Weighted clusters for the spin-1 Heisenberg model on a bond-depleted dice lattice, J = (1, 1, −0.5)

Spins 1 sit on an infinite dice lattice with 1/6 of its bonds removed. Its 2D cell has three sites (A, B, C), and B(1,−1) is B shifted by (1,−1) cells. Each cell's five bonds form three symmetry classes:
class 1, J₁ = 1: A–B, A–B(1,−1) (making chains)
class 2, J₂ = 1: A–B(0,−1) (making dimers)
class 3, J₃ = −0.5: A–C, A–C(1,−1) (making chains)
H = Σ J Sᵢ·Sⱼ counts each bond once, with ħ = 1. Bound the ground-state energy per site, e.

Bounds are rounded outwards (lower ones down, upper ones up). Unless stated otherwise, gaps and percentages come from the printed numbers.

Let c₁, c₂, c₃ be the means of ⟨S·S⟩ over each class. Then e = (2/3)c₁ + (1/3)c₂ − (1/3)c₃. Adding angular momenta shows −c₃ ≥ −1 on a bond and 2c₁ + c₂ ≥ −4 on a three-arm star (A, B, B(0,−1), B(1,−1)). Multiplying by 1/3 and 1/3 and summing gives e ≥ −1.6667.

Any state bounds e from above. These repeat a unit along the given cell vectors, perhaps with commuting or disjoint gates on top, so that interval arithmetic can evaluate them on the infinite lattice.
optimized unit | repeated by | e ≤
three unentangled spins | (1,0) (0,1) | −1.3333
three spins with 5 commuting gates exp(−iθSᶻSᶻ), one a bond, in local axes | (1,0) (0,1) | −1.4872
one 10-site and five 1-site clusters | (2,−3) (1,1) | −1.4579
one 9-site cluster joined by two 3-site and one 2-site gate | (1,1) (1,−2) | −1.5090

For Anderson's cluster bound, spread one cell's total couplings, 2 for c₁, 1 for c₂ and −1 for c₃, over the matching terms in a cluster, to make an operator W. Averaged over its symmetry copies, ⟨W⟩ = 3e in the ground state, so e ≥ λ/3 for its lowest eigenvalue λ. The weights can be tuned, and other terms added with weights that cancel over equivalent places, since neither changes that average. These are five of 37 clusters tried with tuned weights, each the best trade-off of bound and simplicity in its size range, except IV, picked as a weaker contrast:
I, A with one of its five neighbours and three further sites: A, B(0,−1), A(−1,0), A(0,−1), C(0,−1)
II, a class-1 bond with four of its six neighbours: A, B, C, A(−1,1), A(0,1), B(0,−1)
III, a class-1 bond with its six neighbours: A, B, C, A(−1,1), A(0,1), B(0,−1), B(1,−1), C(1,−1)
IV, a hexagon with two of its eleven neighbours: A, B, A(0,1), B(1,0), A(1,0), B(1,−1), C(0,1), C(2,−1)
V, A with its five neighbours and four further sites: A, B(0,−1), C, C(1,−1), B, B(1,−1), A(1,−1), A(−1,1), A(1,0), A(0,1)

The table has certified lower bounds on e, with the number of free weights in brackets. The gap is from a row's best bound to the best trial state's energy, relative to that energy's magnitude, 1.5090.
cluster | sites | bonds by class | equal weights | tuned weights | added pair terms | added four-site terms | gap | seconds
I | 5 | 2+1+2 | −1.6418 | none free | none free | none free | 8.8% | <0.1
II | 6 | 2+2+2 | −1.6574 | −1.6369 (3) | −1.6363 (8) | −1.6363 (14) | 8.4% | 0.2
III | 8 | 3+2+3 | −1.6268 | −1.6035 (5) | −1.5859 (22) | −1.5858 (48) | 5.1% | 5
IV | 8 | 4+2+2 | −1.6708 | −1.6666 (1) | −1.6666 (2) | none free | 10% | 0.6
V | 10 | 4+3+4 | −1.6033 | −1.5722 (3) | −1.5669 (12) | not run | 3.8% | 27
On V, tuned weights close 33% of the gap from −1.6033 and added pair terms 5.6%. The 6 sites of II beat the 8 of IV by 0.0303.

Number the sites of V from 1 to 10. Each row's terms share its weight evenly.
for | terms | equal weight | mean in a ground state of that W | tuned weight
c₁ | 1–5, 1–6 | 1 | −1.139 | 1.5
c₁ | 5–8, 6–7 | 1 | −1.434 | 0.5
c₂ | 1–2 | 1/3 | −1.347 | 0.5
c₂ | 5–10, 6–9 | 2/3 | −1.288 | 0.5
c₃ | 1–3, 1–4 | −0.5 | 0.925 | −1.2
c₃ | 3–8, 4–7 | −0.5 | 0.934 | 0.2
Equal weights let c₁ be −1.434 on 5–8 but −1.139 on the equivalent 1–5. Tuning gives these two terms the weights 0.25 and 0.75, and both means become −1.246 in a mixture of the tuned W's lowest states. For total Sᶻ = 2, 3, 4, 5, 6, W's lowest levels are −4.7172, −4.7172, −4.7172, −4.3691, −3.8607, and no other sector goes below the least of them. With these rounded weights, interval Cholesky factorization proves W ≥ −4.7172, so e ≥ −1.5724. The table's −1.5722 comes from a separate certificate, with the weights tuned to seven decimals.

That optimum still tells apart operators that the lattice makes equivalent. Added terms equalize the sets (a) and (b) in turn, each the best of up to four tried, using two of the nine further free weights.
set | added terms | mean just before its turn | weight
(a) | S·S on 1–9, 1–10 | 0.918 | −0.25
(a) | S·S on 7–9, 8–10 | 0.998 | 0.25
(b) | S·S on 1–7, 1–8 | 0.895 | −0.04
(b) | S·S on 9–10 | 0.939 | 0.04
The six earlier weights are now 1.49, 0.51, 0.51, 0.49, −1.09, 0.09. With this rounding, W ≥ −4.7019, so e ≥ −1.5673, a gain of 0.0051. With unrounded weights, the two steps bring 93% and 7% of the gain. The table's −1.5669 comes from a separate certificate, with all twelve free weights tuned to seven decimals.

The best lower bound is the table's entry for V with added pair terms, whose certificate isn't printed. So −1.5669 ≤ e ≤ −1.5090, which is 0.1757 to 0.2336 below the unentangled state's −1.3333. Quantum Monte Carlo on 972 sites at temperature 1/20 gives an uncertified −1.5149 ± 0.0004, 90% of the way from the lower bound to the upper.
uncertified mean | optimum of cluster V | best trial state | difference × coefficient in e
c₁ | −1.2416 | −1.2018 | 0.0265
c₂ | −1.2716 | −1.1960 | 0.0252
c₃ | 0.9459 | 0.9277 | 0.0061
The last column adds up to 0.0578, which differs from cluster V's gap of 0.0579 owing to rounding.

Retuning cluster III, without added terms, at other values of J₂ gives these bounds, beside its uncertified means:
J₂ | e ≥ | c₁ | c₂ | c₃
0.25 | −1.3100 | −1.37 | −1.02 | 0.93
0.5 | −1.4001 | −1.35 | −1.14 | 0.94
0.75 | −1.4985 | −1.32 | −1.22 | 0.95
1.25 | −1.7140 | −1.25 | −1.36 | 0.94
1.5 | −1.8291 | −1.22 | −1.41 | 0.94
2 | −2.0709 | −1.16 | −1.49 | 0.92
Used as a trial state at another J₂, the original ground state has energy e + ((1/3)c₂)(J₂ − 1), which can't be below that row's bound. Since e ≤ −1.5090, J₂ = 2 gives c₂ ≥ (−2.0709 + 1.5090)/(1/3) ≥ −1.686 and J₂ = 0.25 gives c₂ ≤ (−1.3100 + 1.5090)/(−0.25) ≤ −0.796.